Choosing moments to bound the energy of a six-site cluster with eight bonds in the Hubbard model

The six sites have one orbital each, and the eight bonds are 1–2–3–4–5–6, 1–6, 2–5 and 3–6. The Hamiltonian is H = −t Σ hᵢⱼ + U Σ nᵢ↑nᵢ↓, where hᵢⱼ = Σσ (c†ᵢσ cⱼσ + h.c.) hops along a bond. Here t = 1 and U = 2, so energies are in units of t.

E₀ is the lowest energy of this finite lattice model with six electrons. Which of 10 families of constraints raise a lower bound on it most cheaply?

Bounds are rounded outwards (lower ones down, upper ones up). Unless stated otherwise, gaps and percentages come from the printed numbers.

The one-electron levels are ±2.732, ±0.732 and 0 (twice), so six free electrons leave an open shell, with two in the two orbitals at 0, at a total of −6.93. With the interaction, the best determinant found, which breaks spin symmetry with |n↑ − n↓| up to 0.65, gives E₀ ≤ −4.6171, and a Lanczos vector of spin 0 over 400 determinants gives E₀ ≤ −4.8758. Their difference, 0.2587, serves as the correlation energy.

A ground state makes the matrix ⟨A†B⟩ positive semidefinite for A, B in any list of operators, and has ⟨A†(Σnᵢ − 6)⟩ = 0, so the least ⟨H⟩ under these conditions is a lower bound. The first list has 1, cᵢσ, nᵢ, nᵢ↑nᵢ↓, cᵢ↑cᵢ↓, the spins Sᵢ and their adjoints. Averaging over spin rotations, particle–hole conjugation and the eight permutations of the sites that preserve H leaves 25 unknown moments, and the bound is −6.9283, which up to rounding is no better than dropping the interaction. No state has the optimal moments found. They make site 1 empty, single and double with probabilities p₀ = 0.000, p₁ = 1.000 and p₂ = 0.000, for which Cauchy–Schwarz limits √(⟨h₁₂⟩² + ⟨h₁₆⟩²) to √(8p₁)(√p₀ + √p₂) = 0.00, yet they have √(1.155² + 1.155²) = 1.63.

At site 2 the equations of motion are
  [c₂↑, H] = −c₁↑ − c₃↑ − c₅↑ + 2n₂↓c₂↑,
  [n₂↓c₂↑, H] = 2n₂↓c₂↑ − (n₂↓c₁↑ − S⁻₂c₁↓ + c†₁↓c₂↑c₂↓) − (n₂↓c₃↑ − S⁻₂c₃↓ + c†₃↓c₂↑c₂↓) − (n₂↓c₅↑ − S⁻₂c₅↓ + c†₅↓c₂↑c₂↓).
They suggest some of these 10 candidates, each taken together with adjoints, spin-rotated images and i ↔ j:
- Hubbard operators: nᵢ↓cᵢ↑ on the 6 sites
- bond hops: c†ᵢσ cⱼσ′ on the 8 bonds
- bond pairs: cᵢσ cⱼσ′ on the 8 bonds
- spin-dressed electrons: Sᶻᵢcⱼ↑ + S⁻ᵢcⱼ↓ on the 8 bonds
- charge-dressed electrons: nᵢcⱼ↑ on the 8 bonds
- electron triples: cᵢ↑cᵢ↓cⱼ↑ on the 8 bonds
- exchange operators: Sᵢ·Sⱼ on the 8 bonds
- distant spin dressings: Sᶻᵢcₖ↑ + S⁻ᵢcₖ↓ on the 6 pairs i, k two bonds apart
- distant pairs: cᵢσ cₖσ′ on the 6 pairs i, k two bonds apart
- two-site density matrices: ρ ⪰ 0 on the 8 bonds

Each round tries every candidate left. The table gives the share of the remaining gap that it closes, and in brackets the moments that it adds. Of those that close at least 2% and a third of the round's largest share, the best per added moment is kept. A row ends when its family is kept. Nothing tried in round 6 reaches 2%, so we stop there. Figures for sets whose bounds aren't printed use unrounded values.

candidate | round 1 | round 2 | round 3 | round 4 | round 5 | round 6
Hubbard operators | 78% (6)
bond hops | 41% (24) | 0% (24) | 0% (24) | 0% (17) | 6% (14)
bond pairs | 30% (12) | 0% (12) | 0% (12) | 0% (9) | 0% (6) | 1% (2)
spin-dressed electrons | 0% (15) | 73% (18) | 59% (25)
charge-dressed electrons | 44% (15) | 8% (18) | 12% (28) | 14% (30)
electron triples | 0% (14) | 0% (12) | 0% (12) | 0% (12) | 0% (9) | 0% (9)
exchange operators | 0% (11) | 0% (11) | 0% (11) | 0% (11) | 0% (11) | 1% (12)
distant spin dressings | 0% (11) | 75% (14)
distant pairs | 0% (17) | 0% (14) | 0% (12) | 0% (12) | 0% (12) | 0% (5)
two-site density matrices | 24% (2) | 0% (0) | 0% (0) | 0% (0) | 0% (0) | 0.3% (0)

round | added | moments | largest block | seconds for the kept set | E₀ ≥ | gap/correlation energy
1 | Hubbard operators | 31 | 4 | 0.04 | −5.3279 | 175%
2 | distant spin dressings | 45 | 7 | 0.04 | −4.9876 | 43%
3 | spin-dressed electrons | 70 | 11 | 0.06 | −4.9215 | 18%
4 | charge-dressed electrons | 100 | 15 | 0.06 | −4.9151 | 15%
5 | bond hops | 114 | 15 | 0.09 | −4.9126 | 14%

The distant spin dressings work together with the Hubbard operators: they raise the bound by under 0.001 in round 1, but by 0.3403 in round 2. Once the distant spin dressings are in, the gain from spin-dressed electrons falls from 0.330 to 0.0661. Leaving one family out of the final set multiplies its gap by 7.0 (Hubbard operators), 2.9 (distant spin dressings), 2.7 (spin-dressed electrons), 1.24 (charge-dressed electrons) and 1.07 (bond hops).

Here are some uncertified moments of the optima found, beside the symmetry-averaged trial state's. Spin correlations are left out where the energy needn't fix them yet.

moment | round 1 | round 2 | round 5 | trial state
⟨n₁↑n₁↓⟩ | 0.129 | 0.139 | 0.146 | 0.152
⟨n₂↑n₂↓⟩ | 0.092 | 0.118 | 0.123 | 0.125
⟨h₁₂⟩ | 1.045 | 1.049 | 1.032 | 1.039
⟨h₂₃⟩ | 0.601 | 0.572 | 0.587 | 0.581
⟨S₁·S₂⟩ | – | – | −0.252 | −0.248
⟨S₂·S₃⟩ | – | – | −0.274 | −0.275

The mean occupations per one-electron orbital, each rounded on its own, are:

level | round 1 | round 2 | round 5 | trial state
−2.732 | 1.984 | 1.956 | 1.962 | 1.962
−0.732 | 1.826 | 1.860 | 1.834 | 1.836
0.000 | 1.000 | 1.000 | 1.000 | 1.000
0.732 | 0.174 | 0.140 | 0.166 | 0.164
2.732 | 0.016 | 0.044 | 0.038 | 0.038

With the multipliers checked in interval arithmetic, the families kept give −4.9126 ≤ E₀ ≤ −4.8758. For other values of U, here is the bracket with the first list and Hubbard operators, and the share of it that one more family closes.

U | −8 | −2 | 1 | 4 | 8 | 16
E₀ ≤ | −26.316 | −10.875 | −5.788 | −3.624 | −2.316 | −1.291
E₀ ≥ | −27.032 | −11.328 | −6.035 | −4.298 | −3.032 | −1.821
bond hops | 0% | 0% | 0% | 0% | 0% | 0%
bond pairs | 0% | 0% | 0% | 0% | 0% | 0%
spin-dressed electrons | 7% | 7% | 76% | 68% | 66% | 66%
charge-dressed electrons | 20% | 17% | 6% | 11% | 14% | 15%
electron triples | 0% | 0% | 0% | 0% | 0% | 0%
exchange operators | 0% | 0% | 0% | 0% | 0% | 0%
distant spin dressings | 17% | 38% | 80% | 68% | 50% | 29%
distant pairs | 0% | 0% | 0% | 0% | 0% | 0%
two-site density matrices | 0% | 0% | 0% | 0% | 0% | 0%